Certifying the spin gap of a wheel with 8 spokes in the Hubbard model

The nine sites have one orbital each, and the 16 bonds are 1–2–…–9, 1–8, 1–9, 2–9, 3–9, 4–9, 5–9, 6–9 and 7–9. The Hamiltonian is H = −t Σ hᵢⱼ + U Σ nᵢ↑nᵢ↓, where hᵢⱼ = Σσ (c†ᵢσ cⱼσ + h.c.) hops along a bond. Here t = −1 and U = 4, so energies are in units of |t|.

For seven electrons in this finite lattice model, E(S) is the lowest energy with total spin S. Which spin lies lowest, and by how much?

Bounds are rounded outwards (lower ones down, upper ones up, after a tiny safety margin that can shift even round values). Gaps and percentages come from the rounded numbers.

The one-electron levels are −2 (twice), −1.414 (twice), 0 (twice), 1.414 (twice) and 4, so seven free electrons leave an open shell, with three in the two orbitals at −1.414.

S | multiplets | free electrons | E(S) ≤ (numerical eigenvector)
1/2 | 6,048 | −12.24 | −8.417
3/2 | 3,780 | −10.83 | −7.652
5/2 | 720 | −8.83 | −7.029
7/2 | 36 | −5.41 | −5.414

The trial states suggest Δ = E(3/2) − E(1/2) ≈ 0.765, but a positive lower bound on Δ needs a lower bound on E(3/2) above −8.417. We minimize ⟨H⟩ over moments for which ⟨A†B⟩ is a positive semidefinite matrix, and verify the dual solution in interval arithmetic. The sector enters as ⟨A†Z⟩ = 0 for Z = Σnᵢ − 7 and the total Sᶻ − S and S⁺, which annihilate a multiplet's top state. Moments are averaged over the 16 permutations of the sites that preserve H. Rung 0 draws A and B from 1, cᵢσ, nᵢ, nᵢ↑nᵢ↓, cᵢ↑cᵢ↓ and the spins Sᵢ, and each later rung adds a family, all together with adjoints, spin-rotated images and i ↔ j.

rung | added | moments | seconds | E(1/2) ≥ | E(3/2) ≥ | Δ ≥ | Δ ≤
0 | – | 59 and 59 | 0.1 | −12.001 | −10.586 | −2.169 | 4.349
1 | nᵢ↓cᵢ↑ on the 9 sites | 81 and 81 | 0.1 | −9.708 | −8.998 | −0.581 | 2.056
2 | Sᶻᵢcⱼ↑ + S⁻ᵢcⱼ↓ on the 16 bonds | 219 and 219 | 0.7 | −9.001 | −8.412 | 0.005 | 1.349
3 | Sᶻᵢcₖ↑ + S⁻ᵢcₖ↓ on the 20 pairs i, k two bonds apart | 523 and 523 | 4.0 | −8.746 | −8.201 | 0.216 | 1.094
4 | c†c and cc on all 36 pairs (the D, Q and G conditions) | 779 and 779 | 9.3 | −8.691 | −8.017 | 0.400 | 1.039
5 | c†ⱼ↓cᵢ↑cᵢ↓ on the 16 bonds | 1029 and 1029 | 12 | −8.665 | −7.999 | 0.418 | 1.013
6 | nᵢcⱼ↑ on the 16 bonds | 1351 and 1351 | 21 | −8.656 | −7.981 | 0.436 | 1.004

Rung 2 is the first to prove Δ > 0, and the last bracket is 74% as wide as the expected gap. For the other spins, rung 1 without the condition on S⁺ gives E(S) ≥ −7.684 for all S ≥ 5/2. So the ground state is a doublet, and these bounds put every other spin at least 0.436 higher. The differences of each rung's two lower bounds, 0.710, 0.589, 0.545, 0.674, 0.666 and 0.675 from rung 1 on, are only estimates. At rung 6, a rotation-invariant mixture with only ⟨S²⟩ ≥ 15/4 has 610 moments and gives E(3/2) ≥ −8.420, a loss of 0.439. Keeping Sᶻ = 3/2 but dropping the condition on S⁺ gives −7.986, a loss of 0.005.

Some uncertified moments at rung 6, beside the symmetry-averaged trial states', are:

moment | S = 1/2, optimum | S = 1/2, trial | S = 3/2, optimum | S = 3/2, trial
⟨Sᶻ₁⟩ | 0.054 | 0.064 | 0.168 | 0.157
⟨Sᶻ₉⟩ | 0.067 | −0.010 | 0.157 | 0.242
⟨h₁₂⟩ | −0.758 | −0.705 | −0.672 | −0.709
⟨h₁₉⟩ | −0.541 | −0.619 | −0.483 | −0.427
electrons per orbital at −2.000 | 1.681 | 1.776 | 1.560 | 1.426
electrons per orbital at −1.414 | 1.455 | 1.400 | 1.228 | 1.370
electrons per orbital at 0.000 | 0.253 | 0.207 | 0.581 | 0.561
electrons per orbital at 1.414 | 0.087 | 0.093 | 0.109 | 0.125
electrons per orbital at 4.000 | 0.049 | 0.051 | 0.044 | 0.035

For other values of U the first rungs give these lower bounds on Δ.

U | E(1/2) ≤ | E(3/2) ≤ | difference | rung 1 | rung 2 | rung 3 | rung 4 | rung 5 | rung 6
−8 | −29.722 | −23.744 | 5.978 | 4.470 | 4.619 | 4.908 | 5.416 | 5.482 | 5.522
−2 | −15.541 | −13.463 | 2.078 | 1.518 | 1.581 | 1.672 | 1.988 | 2.006 | 2.012
1 | −10.944 | −9.745 | 1.199 | 0.900 | 0.990 | 1.096 | 1.179 | 1.182 | 1.183
2 | −9.881 | −8.843 | 1.038 | 0.334 | 0.583 | 0.758 | 0.934 | 0.947 | 0.953
8 | −7.099 | −6.742 | 0.357 | −1.469 | −0.467 | −0.292 | −0.184 | −0.165 | −0.112
16 | −6.255 | −6.124 | 0.131 | −2.019 | −0.735 | −0.589 | −0.530 | −0.498 | −0.416